24 strictly correlated electrons in a three-dimensional harmonic dot

In continuous three-dimensional space, 24 electrons have the angle-averaged density ρ of oscillator orbitals of unit length, with four internal states. By radial nodes and angular momentum, the occupations are 4 in (0, 0), 12 in (0, 1) and 8 in (0, 2). Pairs at distance d repel with w = 1/d. V is the least mean repulsion of any plan, a joint distribution of the 24 positions with density ρ.

Bounds on V and on integrals are rounded outwards (lower ones down, upper ones up), and percentages come from the printed numbers unless stated otherwise. The tangent's constant term is rounded down.

For a closed-form bound, project each position stereographically to a unit vector X in four dimensions, with r = 1.4 on the equator. Then 1/d = cc′/|X − X′| for c² = 2.8/(1.96 + r²). By its tangent in |X − X′|² near 1.45², 1/|X − X′| is at least 0.7064 + 0.328 X·X′. The pair sums are squares of Σc and ΣcX less self-terms, and a mean square is at least the squared mean. With ∫ρc ≥ 19.61, ∫ρc² ≤ 16.55 and |∫ρcX| ≥ 0.48, this gives V ≥ ½[0.7064(19.61² − 16.55) + 0.328(0.48² − 16.55)] ≥ 127.

Upper bounds. The mean number N(r) within r is 1, 2, … at r = 0.654, 0.812, 0.923, 1.01, 1.09, 1.16, 1.23, 1.29, 1.35, 1.41, 1.46, 1.52, 1.58, 1.64, 1.70, 1.76, 1.83, 1.90, 1.98, 2.07, 2.17, 2.31, 2.51. Cut ρ into 2400 thin shells of equal weight, deal them into 100 equally likely configurations, optimize each one's angles and rotate it at random. Placing electrons at N(r) = t, 1 + t, 2 + t, … for 0 < t < 1 gives V ≤ 141.317, the zigzag t, 2 − t, 2 + t, 4 − t, 4 + t, … gives 141.257, and annealing the deal gives 141.213 (23 s).

Lower bounds. Suppose w ≥ g = u(r) + u(r′) + Σ_{l≤L} K_l(r, r′) P_l(cos θ) at all radii and mutual angles θ, where each kernel K_l is positive semidefinite. Summed over all pairs and self-pairs, its term is a sum of squared multipole moments, which average at least those of ρ (zero for l > 0). So V ≥ 23∫ρu + ½∬ρρK₀ − ½Σ∫ρK_l(r, r). A semidefinite program finds g in 22 radial splines, and interval arithmetic checks it everywhere, lowering it slightly where needed. Gaps to the best plan are relative to its repulsion:
L | unknowns | V ≥ | gap | time | g at r = r′ = 1.5
0 | 253 | 95.461 | 32% | 6 s | 0.333
1 | 506 | 127.688 | 9.6% | 14 s | 0.471 + 0.225 cos θ
2 | 759 | 135.433 | 4.1% | 15 s | 0.516 + 0.290 cos θ + 0.107 P₂
3 | 1012 | 139.391 | 1.3% | 16 s | 0.548 + 0.349 cos θ + 0.179 P₂ + 0.076 P₃
4 | 1265 | 140.602 | 0.43% | 22 s | 0.563 + 0.379 cos θ + 0.222 P₂ + 0.110 P₃ + 0.037 P₄
6 | 1771 | 141.091 | 0.086% | 28 s | 0.578 + 0.410 cos θ + 0.266 P₂ + 0.154 P₃ + 0.075 P₄ + 0.029 P₅ + 0.006 P₆
8 | 2277 | 141.092 | 0.086% | 45 s | 0.578 + 0.410 cos θ + 0.266 P₂ + 0.154 P₃ + 0.076 P₄ + 0.029 P₅ + 0.006 P₆
Terms of g under 0.0005 in size are left out.

So 141.092 ≤ V ≤ 141.213. What follows is uncertified. In the best plan, multipole fluctuations account for 4% of the unrounded gap (l = 2), 4% (l = 3), 9% (l = 4), 3% (l = 5) and 3% (l = 6). The rest is any other l, w − g on the plan's pairs, and discretization.

The bound's derivative approximates the Kantorovich potential v = δV/δρ; a trap −v would balance the repulsion. The last three columns are averages over the best plan, for an electron at r and for the count within r:
r | N(r) | ρ | v − v(2.9) | r² × outward force | distance to nearest neighbour | count's variance
0.39 | 0.19 | 0.81 | 8.52 | 0.22 | 1.1 | 0.2
0.56 | 0.61 | 0.88 | 8.22 | 0.67 | 1.1 | 0.2
0.94 | 3.17 | 0.95 | 7.15 | 3.05 | 1.1 | 1.1
1.1 | 5.11 | 0.90 | 6.56 | 4.71 | 1.1 | 0.8
1.3 | 8.17 | 0.78 | 5.75 | 7.22 | 1.1 | 1.9
1.4 | 9.88 | 0.71 | 5.31 | 8.54 | 1.1 | 4.8
1.6 | 13.37 | 0.53 | 4.44 | 11.09 | 1.2 | 1.6
1.7 | 15.04 | 0.45 | 4.01 | 12.31 | 1.2 | 2.6
1.9 | 18.03 | 0.29 | 3.18 | 14.50 | 1.3 | 1.3
2.2 | 21.24 | 0.13 | 2.05 | 16.98 | 1.4 | 0.9
2.6 | 23.27 | 0.032 | 0.785 | 19.14 | 1.6 | 0.3
2.9 | 23.79 | 0.0089 | 0 | 20.12 | 1.8 | 0.2

How closely the rounded series for g follow w at r = r′ = 1.5 (rounded and not yet lowered, they can slightly exceed it):
θ | w | L = 1 | L = 2 | L = 4 | L = 8
15° | 2.554 | 0.688 | 0.892 | 1.243 | 1.407
30° | 1.288 | 0.666 | 0.834 | 1.067 | 1.142
45° | 0.871 | 0.630 | 0.748 | 0.852 | 0.865
60° | 0.667 | 0.584 | 0.648 | 0.666 | 0.665
75° | 0.548 | 0.529 | 0.548 | 0.540 | 0.546
90° | 0.471 | 0.471 | 0.463 | 0.466 | 0.472
105° | 0.420 | 0.413 | 0.398 | 0.419 | 0.420
120° | 0.385 | 0.359 | 0.358 | 0.383 | 0.384
150° | 0.345 | 0.276 | 0.332 | 0.339 | 0.345
180° | 0.333 | 0.246 | 0.333 | 0.333 | 0.333

Each program's dual is a relaxed pair distribution. In any plan 24 + 2⟨Σ_{i<j} P_l(cos θ)⟩ is a mean square, but these distributions need to keep it nonnegative only for l ≤ L:
l | L = 1 | L = 2 | L = 4 | L = 8 | plan
1 | 0.2 | 0.03 | 0.1 | 0.1 | 0.1
2 | −248 | 1.4 | 0.2 | 0.2 | 0.2
3 | 58 | −254 | 2.8 | 0.4 | 1.2
4 | 222 | 207 | 6 | 10 | 9
5 | −18 | 19 | −112 | 4 | 5
6 | −133 | 186 | 163 | 1.6 | 3